Sturm sequences for six atoms in a Kerr cavity with six excitations

A boson a and a spin 3 have H = Ua†²a² + δa†a + g(a†S⁻ + aS⁺), with a†a + Sᶻ = 3. Enclose the two lowest levels E₀ and E₁ for
  (a) U = −1, δ = 1, g = 2
  (b) U = 3, δ = 4, g = 3
  (c) U = 1, δ = 1, g = 1
  (d) U = −2, δ = −1, g = 1

Bounds are rounded outwards (lower ones down, upper ones up), and square roots are rounded up. Percentages come from the rounded numbers as printed, and are rounded up.

(a) In the states with k photons, for k = 0 to 6, H is tridiagonal, and the squared element from k to k + 1 is cₖ = g²(k + 1)(6 − k)(k + 1). The diagonal is d = (0, 1, 0, −3, −8, −15, −24), and c = (24, 80, 144, 192, 200, 144). With √c ≤ (4.9, 9, 12, 13.9, 14.2, 12), Gershgorin gives E₀ ≥ −41.2. Gaussian elimination writes H − E as a sum of squares, weighted by the pivots q₀ = d₀ − E and qₖ₊₁ = dₖ₊₁ − E − cₖ/qₖ. By Sylvester's law of inertia, as many are negative as there are levels below E. They are exact fractions, shown rounded:
E | pivots (rounded) | levels below E
−36.2 | 36.20, 36.54, 34.01, 28.97, 21.57, 11.93, 0.13 | 0
−36.1 | 36.10, 36.44, 33.90, 28.85, 21.45, 11.77, −0.13 | 1
−23.4 | 23.40, 23.37, 19.98, 13.19, 0.85, −228.12, 0.03 | 1
−23.3 | 23.30, 23.27, 19.86, 13.05, 0.59, −332.20, −0.27 | 2
So −36.2 < E₀ < −36.1 and −23.4 < E₁ < −23.3. E₁ − E₀ is 12.8 to within 0.8%.

(b) The diagonal is d = (0, 4, 14, 30, 52, 80, 114), and c = (54, 180, 324, 432, 450, 324). With √c ≤ (7.4, 13.5, 18, 20.8, 21.3, 18), Gershgorin gives E₀ ≥ −17.5.
E | pivots (rounded) | levels below E
−11.7 | 11.70, 11.08, 9.46, 7.46, 5.75, 13.49, 101.68 | 0
−11.6 | 11.60, 10.94, 9.15, 6.21, −6.02, 166.36, 123.65 | 1
−0.4 | 0.40, −130.60, 15.78, 9.87, 8.61, 28.14, 102.89 | 1
−0.3 | 0.30, −175.70, 15.32, 9.16, 5.12, −7.51, 157.45 | 2
So −11.7 < E₀ < −11.6 and −0.4 < E₁ < −0.3. E₁ − E₀ is 11.3 to within 0.9%.

(c) The diagonal is d = (0, 1, 4, 9, 16, 25, 36), and c = (6, 20, 36, 48, 50, 36). With √c ≤ (2.5, 4.5, 6, 7, 7.1, 6), Gershgorin gives E₀ ≥ −6.5.
E | pivots (rounded) | levels below E
−4.4 | 4.40, 4.04, 3.45, 2.95, 4.13, 17.29, 38.32 | 0
−4.3 | 4.30, 3.90, 3.18, 1.97, −4.04, 41.67, 39.44 | 1
−0.5 | 0.50, −10.50, 6.40, 3.88, 4.13, 13.38, 33.81 | 1
−0.4 | 0.40, −13.60, 5.87, 3.27, 1.71, −3.82, 45.81 | 2
So −4.4 < E₀ < −4.3 and −0.5 < E₁ < −0.4. E₁ − E₀ is 3.9 to within 2.6%.

(d) The diagonal is d = (0, −1, −6, −15, −28, −45, −66), and c = (6, 20, 36, 48, 50, 36). With √c ≤ (2.5, 4.5, 6, 7, 7.1, 6), Gershgorin gives E₀ ≥ −72.
E | pivots (rounded) | levels below E
−67.7 | 67.70, 66.61, 61.40, 52.11, 38.78, 21.41, 0.02 | 0
−67.6 | 67.60, 66.51, 61.30, 52.01, 38.68, 21.31, −0.09 | 1
−46.2 | 46.20, 45.07, 39.76, 30.29, 16.62, −1.81, 0.10 | 1
−46.1 | 46.10, 44.97, 39.66, 30.19, 16.51, −1.93, −1.23 | 2
So −67.7 < E₀ < −67.6 and −46.2 < E₁ < −46.1. E₁ − E₀ is 21.5 to within 0.5%.